The 0–0 Franck–Condon factor for ³²S³⁵Cl⁻ → ³²S³⁵Cl

In the photodetachment of ³²S³⁵Cl⁻, each electronic state has a vibrational Hamiltonian H = −B d²/dρ² + V on ρ = r/rₑ > 0, where r is the bond length and z = 1 − 1/ρ. In cm⁻¹, for the reduced mass 16.702 u, without rotation or electron spin:

³²S³⁵Cl⁻ (¹Σ⁺): rₑ = 2.127 Å, B = 0.2231, V = 224700z² − 283000z³ − 163000z⁴ − 649000z⁵ + 8100000z⁶, fitted to CCSD(T)/def2-TZVPPD energies from 1.90 to 2.52 Å.
³²S³⁵Cl (²Π): rₑ = 1.994 Å, B = 0.2539, V = 318400z² − 389000z³ − 346000z⁴ − 1112000z⁵ + 16000000z⁶, fitted to CCSD(T)/def2-TZVPP energies from 1.78 to 2.33 Å.

Outside those ranges each V is only made to keep a single well. These rounded numbers define the problem. Use energy bounds to enclose q, the squared overlap in r of the two exact ground states. All claims are about this model, not about experiment.

Bounds, including any figure marked "at least", are rounded outwards (lower ones down, upper ones up), with Eckart's ε − L and α rounded up, and β − L down. Percentages, ratios and ⟨V⟩ (as ε less the kinetic energy) come from the printed numbers, but ε − L for several functions does not.

If a trial state has energy ε, and L ≤ E₀ and ε < β ≤ E₁, then Eckart's inequality limits its angle α from the ground state: sin²α ≤ (ε − L)/(β − L), in radians. A better L is Temple's, ε − σ²/(β − ε), where σ² is the energy variance. Kratzer's potential D(z − η)² supplies a first L, and β, through its levels D(1 − η)²(1 − g/n²), with g = D/B and n = v + ½ + √(g + ¼).

For ³²S³⁵Cl⁻, V ≥ 165200z² (g = 740480) gives L = 191.8, and V ≥ 166000(z − 0.0009)² − 1 gives β = 573.8. The state ρ^1001.95 exp(−1000ρ) has kinetic energy 0.2231·1000²/2002.9 = 111.388 and ⟨V⟩ ≈ 111.951, so ε ≤ 223.339. Then sin²α ≤ 31.6/382.0, and α ≤ 0.292. Its energy variance is 61.21, so Temple's bound is L = 223.164, which gives sin²α ≤ 0.175/350.6 and α ≤ 0.0224. On a grid, uncertified, α = 0.0059.

For ³²S³⁵Cl, V ≥ 242300(z − 0.0003)² − 0.1 (g = 954310) gives L = 247.6, and V ≥ 243000(z − 0.0008)² − 1 gives β = 741.3. The state ρ^1117.92 exp(−1116ρ) has kinetic energy 0.2539·1116²/2234.84 = 141.496 and ⟨V⟩ ≈ 142.148, so ε ≤ 283.644. Then sin²α ≤ 36.1/493.7, and α ≤ 0.274. Its energy variance is 83.34, so Temple's bound is L = 283.461, which gives sin²α ≤ 0.183/457.8 and α ≤ 0.0200. On a grid, uncertified, α = 0.0054.

In r the trial states decay as exp(−470.14575r) and exp(−559.67904r), and peak at 2.1311 and 1.9974 Å. With I(n, k) = Γ(n)/kⁿ their overlap is

I(2120.87, 1029.82479)/√(I(2004.9, 940.2915)·I(2236.84, 1119.35808)) ≈ 0.32928 ≈ cos 1.23526.

Angles between states obey the triangle inequality, so with Temple's bounds the exact states are 1.23526 ± 0.0424 apart, and 0.083 ≤ q ≤ 0.137. The table's later rows mix in neighbouring powers of ρ, equally on both sides, and θ is the angle between the two trial states.

functions | L from | ε − L of ³²S³⁵Cl⁻ | α of ³²S³⁵Cl⁻ | ε − L of ³²S³⁵Cl | α of ³²S³⁵Cl | θ | q | width/0.108670 | time
1 | Kratzer | 31.6 | 0.292 | 36.1 | 0.274 | 1.2353 | [0.00, 0.62] | 571% | –
1 | Temple | 0.175 | 0.0224 | 0.183 | 0.0200 | 1.23526 | [0.083, 0.137] | 50% | 8 ms
3 | Temple | 0.175 | 0.0224 | 0.182 | 0.0200 | 1.23536 | [0.083, 0.137] | 50% | 10 ms
5 | Temple | 9.23×10⁻⁵ | 0.000514 | 7.82×10⁻⁵ | 0.000414 | 1.2349044 | [0.1080, 0.1093] | 1.2% | 20 ms
7 | Temple | 1.90×10⁻⁶ | 7.37×10⁻⁵ | 2.03×10⁻⁶ | 6.66×10⁻⁵ | 1.2348826 | [0.10856, 0.10875] | 0.17% | 20 ms
9 | Temple | 4.10×10⁻⁸ | 1.09×10⁻⁵ | 2.27×10⁻⁸ | 7.05×10⁻⁶ | 1.23488134 | [0.108646, 0.108670] | 0.022% | 30 ms

Three functions gain almost nothing over one. From 1 to 9 functions the sum of Temple's two gaps shrinks 5600000-fold, but that of the angles, which go as their square roots, only 2400-fold. In the last row ³²S³⁵Cl⁻ contributes 61% of the total. Harmonic states exp(−a(r − rₑ)²/2), with a₁ = 221.828 and a₂ = 281.647 Å⁻² and centres 0.133 Å apart, would give q = [2√(a₁a₂)/(a₁ + a₂)]·exp(−0.133²a₁a₂/(a₁ + a₂)) ≈ 0.11056, too high by at least 0.0018. In the Franck–Condon approximation, at least 89.1% of the transitions leave ³²S³⁵Cl vibrationally excited. The nine functions put the zero-point energies in [223.29343, 223.29344] and [283.59437, 283.59438], so it changes by an amount in [60.30093, 60.30095] cm⁻¹.

Gaps and ratios use the printed bounds unless stated. Intermediate decimals and uncertified values are each rounded from full precision.